A lower bound from overlapping impurity models for a 12-site piece of the triangular lattice in the Hubbard model

The sites, with one orbital each, lie on a triangular grid:

 1   2       3   4
   5   6       7   8
     9  10  11
  12

The 17 nearest-neighbour bonds are 1–2, 3–4, 5–6, 7–8, 9–10–11, 1–5, 2–5, 2–6, 3–7, 4–7, 4–8, 5–9, 6–9, 6–10, 7–11 and 9–12. The Hamiltonian is H = −t Σ hᵢⱼ + U Σ nᵢ↑nᵢ↓, where hᵢⱼ = Σσ (c†ᵢσ cⱼσ + h.c.) hops along a bond. Here t = −1 and U = 6, so energies are in units of |t|.

We bound E₀, the lowest energy of this finite lattice model with 10 electrons, by writing H as small impurity models plus free electrons.

Bounds are rounded outwards (lower ones down, upper ones up). Gaps and their percentages come from the printed numbers.

The one-electron levels are −2.099, −1.774, −1.678, −1.313, −0.770, −0.681, 0, 0.096, 0.718, 1.533, 2.696 and 3.272, so 10 free electrons close a shell below a gap of 0.089. The best determinant found, with Sᶻ = 1, gives −7.192 and a Lanczos vector of spin 0 over 627,264 determinants gives E₀ ≤ −8.641. The difference, 1.449, serves as the correlation energy.

Let P be the spin-summed density matrix of free electrons at a temperature τ. For τ = 2, the best of seven tried for single sites, the chemical potential is −0.83 and the occupations, each rounded from its full value, are 1.31, 1.23, 1.21, 1.12, 0.98, 0.96, 0.79, 0.77, 0.63, 0.47, 0.29 and 0.23. In P, site i is tied to just one other orbital, its bath fᵢ ∝ Σ Pᵢⱼcⱼ over j ≠ i. Since 6n↑n↓ = 3(n − 1)² + 3(n − 1), we take from H, for each site, the two-orbital piece 3(nᵢ − 1)² − vΣσ(c†ᵢσfᵢσ + h.c.) + a(nᵢ − 1) + b(Σσ f†ᵢσfᵢσ − 1), with fᵢ normalized. What remains has no interaction, and the lowest energies of all the parts add up to a lower bound, although the fᵢ overlap. A piece's lowest energy is taken over all electron numbers. Below, fᵢ is row i of 100P, rounded and without its smallest entries, for the first of the equivalent sites; v, a and b are tuned; and the slack is the piece's mean in the symmetry-averaged trial state less its bound.

sites | fᵢ ∝ | v | a | b | energy ≥ | slack
1 | −21c₂ − 21c₅ + 3c₆ + 2c₉ | 0.61 | 2.14 | 0.3 | −0.5683 | 0.178
2 | −21c₁ − 20c₅ − 20c₆ + 3c₉ + 2c₁₀ | 0.68 | 2.04 | 0.35 | −0.6461 | 0.153
3, 8 | −21c₄ − 21c₇ + 3c₈ | 0.59 | 2.21 | 0.29 | −0.5535 | 0.096
4 | −21c₃ − 21c₈ − 20c₇ + 2c₁₁ | 0.73 | 2 | 0.4 | −0.7114 | 0.142
5 | −21c₁ − 20c₂ − 20c₉ − 19c₆ + 3c₁₀ | 0.8 | 1.97 | 0.45 | −0.8016 | 0.173
6 | −21c₁₀ − 20c₂ − 19c₅ − 19c₉ + 3c₁ + 2c₁₂ | 0.84 | 2.01 | 0.48 | −0.8658 | 0.135
7 | −22c₁₁ − 21c₃ − 21c₈ − 20c₄ | 0.73 | 1.92 | 0.39 | −0.6961 | 0.170
9 | −23c₁₂ − 21c₁₀ − 20c₅ − 19c₆ + 3c₂ + 2c₁ | 0.83 | 1.97 | 0.43 | −0.8516 | 0.163
10 | −22c₁₁ − 21c₆ − 21c₉ + 3c₅ + 2c₂ | 0.65 | 2.11 | 0.33 | −0.6167 | 0.176
11 | −22c₇ − 22c₁₀ + 2c₄ | 0.66 | 2.17 | 0.21 | −0.6657 | 0.180
12 | −23c₉ + 2c₆ | 0.38 | 2.3 | 0.16 | −0.3039 | 0.102

The 12 pieces add up to at least −7.8342. H's one-body matrix less theirs has eigenvalues e = −2.944, −2.753, −2.685, −2.480, −2.334, −2.332, −2.331, −2.330, −2.307, −2.265, −2.221 and −2.149, and the remainder is Σ e(n − 1) over those orbitals, plus (U/2)(10 − 12) = −6. With 10 electrons Σ e(n − 1) is at least 2.738, so E₀ ≥ −6 + 2.738 − 7.8342 = −11.0962. The 12 pieces' slacks add up to 1.764, which is 72% of the 2.4552 between this and the upper bound.

With P unrounded, τ sets how far the baths reach. A piece can also be a bond with its baths (orthogonalized to it and each other), any one-body terms and tuned shares of U. Each bound is found and verified in about 0.3 s for sites and 1.9 s for bonds, and gaps are shares of the correlation energy.

τ | neighbours' share of Σ Pᵢⱼ², i ≠ j | E₀ ≥ from 12 sites | gap | E₀ ≥ from 17 bonds | gap
0.1 | 78% | −12.164 | 243% | −10.309 | 115%
0.2 | 79% | −11.934 | 227% | −10.246 | 111%
0.3 | 82% | −11.769 | 216% | −10.165 | 105%
0.5 | 88% | −11.476 | 196% | −9.986 | 93%
0.7 | 92% | −11.223 | 178% | −9.850 | 83%
1 | 96% | −11.000 | 163% | −9.760 | 77%
2 | 99% | −10.976 | 161% | −9.799 | 80%

Without baths, the bounds and gaps are −15.150 (449%) for sites, −13.287 (321%) for bonds, −10.908 (156%) for triples and −9.878 (85%) for connected sets of four. At best, −9.760 ≤ E₀ ≤ −8.641. At other U, the best of those temperatures give:

U | best determinant | E₀ ≤ | τ | E₀ ≥ from sites | gap | τ | E₀ ≥ from bonds | gap
0.5 | −14.1491 | −14.1925 | 2 | −14.5455 | 813% | 0.1 | −14.3345 | 327%
1 | −13.128 | −13.277 | 2 | −13.923 | 434% | 0.1 | −13.574 | 199%
2 | −11.171 | −11.762 | 2 | −12.863 | 186% | 0.7 | −12.316 | 94%
4 | −8.454 | −9.778 | 2 | −11.607 | 138% | 1 | −10.652 | 66%
8 | −6.607 | −7.943 | 2 | −10.612 | 200% | 1 | −9.226 | 96%